Ising model on the lattice of corner-sharing octahedra, with J₁, J₂ and Y

The infinite lattice of corner-sharing octahedra consists of the integer points (x, y, z) with exactly one odd coordinate, with metric R² = x² + y² + z². Each site has a spin σ = ±1, and H = Σ J σᵢσⱼ + Σ Y σᵢσⱼσₖσₗ, counting each pair once, with couplings labelled by symmetry class. Y acts on every image of the tetrahedron (−1,0,0), (1,0,0), (0,1,0), (0,0,1) (4 per site).

class | R² | example | pairs per site
1 | 2 | (1,0,0) to (0,1,0) | 4
2 | 4 | (0,1,0) to (2,1,0), ends share 2 class-1 neighbours | 2

Bound the ground-state energy per site, E₀, for (J₁, J₂, Y) = (−5, 3, 2), (3, 1, 1), (2, 1, −1) and (6, −3, −1).

With spatial averages C = ⟨σᵢσⱼ⟩ and U = ⟨σᵢσⱼσₖσₗ⟩, the energy per site is E = 4J₁C₁ + 2J₂C₂ + 4YU. An inequality that holds in every state of a small cluster can be averaged over all the cluster's symmetry images. That makes it a linear constraint on these moments in any configuration, periodic or not. Below, a, b, c, … are the values on a cluster's sites, in order, and brackets give the classes of their pairs. Each step adds a constraint that the last optimum violates, and minimizes E again. The steps were picked from a wider search, with the final certificate known.

For (−5, 3, 2), E = −20C₁ + 6C₂ + 8U. Term by term, E ≥ −34 at the moments (C₁, C₂, U) = (1, −1, −1).
On the right triangle a (1,0,0), b (0,1,0), c (2,1,0) [ab, ac in class 1; bc in 2], ⟨(b+c−a)²⟩ = 3 − 4C₁ + 2C₂ ≥ 1, as the sum is odd, so L₁ = 1 − 2C₁ + C₂ ≥ 0. It was −2 at the last optimum; now linear programming gives E ≥ −22 at (1, 1, −1).
On the tetrahedron a (−1,0,0), b (1,0,0), c (0,1,0), d (0,0,1), add these lines, whose means follow the arrows:
  −(ac + ad + bc + bd) → −4C₁
  2abcd → 2U
Over 2⁴ states the least sum is −2, so L₂ = 1 − 2C₁ + U ≥ 0. It was −2; now E ≥ −14 at (0, −1, −1).
On a (0,−1,0), b (−1,0,0), c (1,0,0), d (0,1,0), e (0,0,1), add:
  ab + ac + bd + cd → 4C₁
  2(abce + abde + acde + bcde) → 8U
Over 2⁵ states the least sum is −4, so L₃ = 1 + C₁ + 2U ≥ 0. It was −1; now E ≥ −62/5 at (1/5, −3/5, −3/5).
On the regular octahedron a (0,0,−1), b (0,−1,0), c (−1,0,0), d (1,0,0), e (0,1,0), f (0,0,1), add:
  abcd + abce + abcf + abde + abdf + acde + acef + adef + bcdf + bcef + bdef + cdef → 12U
Over 2⁶ states the least sum is −4, so L₄ = 1 + 3U ≥ 0. It was −4/5; now E ≥ −34/3 at (1/3, −1/3, −1/3).
The certificate is E + 34/3 = 6L₁ + 4L₂ + (4/3)L₄, in which no term is negative. From above, a search of periodic cells suggests σ = −1 only at (1,0,0), (0,1,0), (0,0,1), (1,0,2), (0,3,2), (0,0,3), with periods (2,0,2), (2,0,−2), (0,4,0) (12-site cell). Per cell 16 of 48 and 16 of 24 pairs are antiparallel, which matches the optimum, so E₀ = −34/3.
Relative to the ordering energy (a uniformly random configuration’s energy minus this one’s), 34/3, the gap went 200%, 94%, 24%, 9.4%, 0, and dropping one constraint reopens it to 59% (L₁), 47% (L₂) or 9.4% (L₄). For general couplings the multipliers are 2J₂ on L₁, −2J₁ − 2J₂ on L₂ and (2J₁ + 2J₂ + 4Y)/3 on L₄. Varying Y alone, the proof holds for Y ≥ 1. Below 1 the structure is beaten by σ = +1 everywhere, with moments (1, 1, 1).

For (3, 1, 1), E = 12C₁ + 2C₂ + 4U. With L₁ to L₄, E ≥ −14 at (−1, −1, 0).
On (1,0,0), (0,1,0), (0,0,1) [all pairs in class 1], (a+b+c)² ≥ 1 gives L₅ = 1 + 3C₁ ≥ 0. It was −2; now E ≥ −22/3 at (−1/3, −1, −1/3).
On the sites of L₁, (a+b+c)² ≥ 1 gives L₆ = 1 + 2C₁ + C₂ ≥ 0. It was −2/3; now E ≥ −6 at (−1/3, −1/3, −1/3).
The certificate is E + 6 = 2L₃ + 2L₅ + 2L₆. Take σ = −1 only at (0,1,0), (1,2,0), (0,3,0), (0,0,1), (1,2,2), (0,0,3), with periods (2,0,2), (2,0,−2), (0,4,0) (12-site cell). Per cell 32 of 48 and 16 of 24 pairs are antiparallel, which matches the optimum, so E₀ = −6.
Relative to the ordering energy, 6, the gap went 133%, 22%, 0, and dropping one constraint reopens it to 67% (L₅) or 22% (L₆). Dropping just L₃ costs nothing. As U = −1/3 + (1/2)L₃ − (1/6)L₅, any configuration within ε of E₀ has −1/3 − (1/12)ε ≤ U ≤ −1/3 + (1/4)ε.

For (2, 1, −1), E = 8C₁ + 2C₂ − 4U. With L₁ to L₆, E ≥ −22/3 at (−1/3, −1/3, 1).
On the sites of L₃, add:
  ab + ac + bd + cd → 4C₁
  −2(abce + abde + acde + bcde) → −8U
Over 2⁵ states the least sum is −4, so L₇ = 1 + C₁ − 2U ≥ 0. It was −4/3; now E ≥ −14/3 at (−1/3, −1/3, 1/3).
The certificate is E + 14/3 = (2/3)L₅ + 2L₆ + 2L₇. Take σ = −1 only at (0,1,0), (1,2,0), (0,0,1), (1,2,2), (0,3,2), (0,0,3), with periods (2,0,2), (2,0,−2), (0,4,0) (12-site cell). Per cell 32 of 48 and 16 of 24 pairs are antiparallel, which matches the optimum, so E₀ = −14/3.
Relative to the ordering energy, 14/3, the gap went 57%, 0, and dropping one constraint reopens it to 29% (L₅), 29% (L₆) or 57% (L₇). The simpler choice of σ = −1 only at (1,0,0), (0,0,1), (1,0,2), with periods (2,0,0), (0,2,0), (0,0,4) (6-site cell) has moments (−1/3, 1, 1/3), so the certificate's nonzero term is L₆ = 4/3, and it lies 2·(4/3) = 8/3 above the lower bound.

For (6, −3, −1), E = 24C₁ − 6C₂ − 4U. With L₁ to L₇, E ≥ −46/3 at (−1/3, 1, 1/3).
The certificate is E + 46/3 = (22/3)L₅ + 2L₇ + 6(1 − C₂). Take σ = −1 only at (1,0,0), (0,0,1), (1,0,2), with periods (2,0,0), (0,2,0), (0,0,4) (6-site cell). Per cell 16 of 24 and 0 of 12 pairs are antiparallel, which matches the optimum, so E₀ = −46/3.
Relative to the ordering energy, 46/3, dropping one constraint reopens the gap to 96% (L₅) or 17% (L₇). For general couplings the multipliers are (4J₁ + 2Y)/3 on L₅, −2Y on L₇ and −2J₂ on (1 − C₂). Varying Y alone, the proof holds for −12 ≤ Y ≤ 0. Below −12 the structure is beaten by σ = +1 everywhere, with moments (1, 1, 1). Above 0 it is beaten by σ = +1 only where z ≡ 1 mod 2 (3-site cell), with moments (−1/3, 1, −1/3).

The searches whose results were kept took 0.7 s.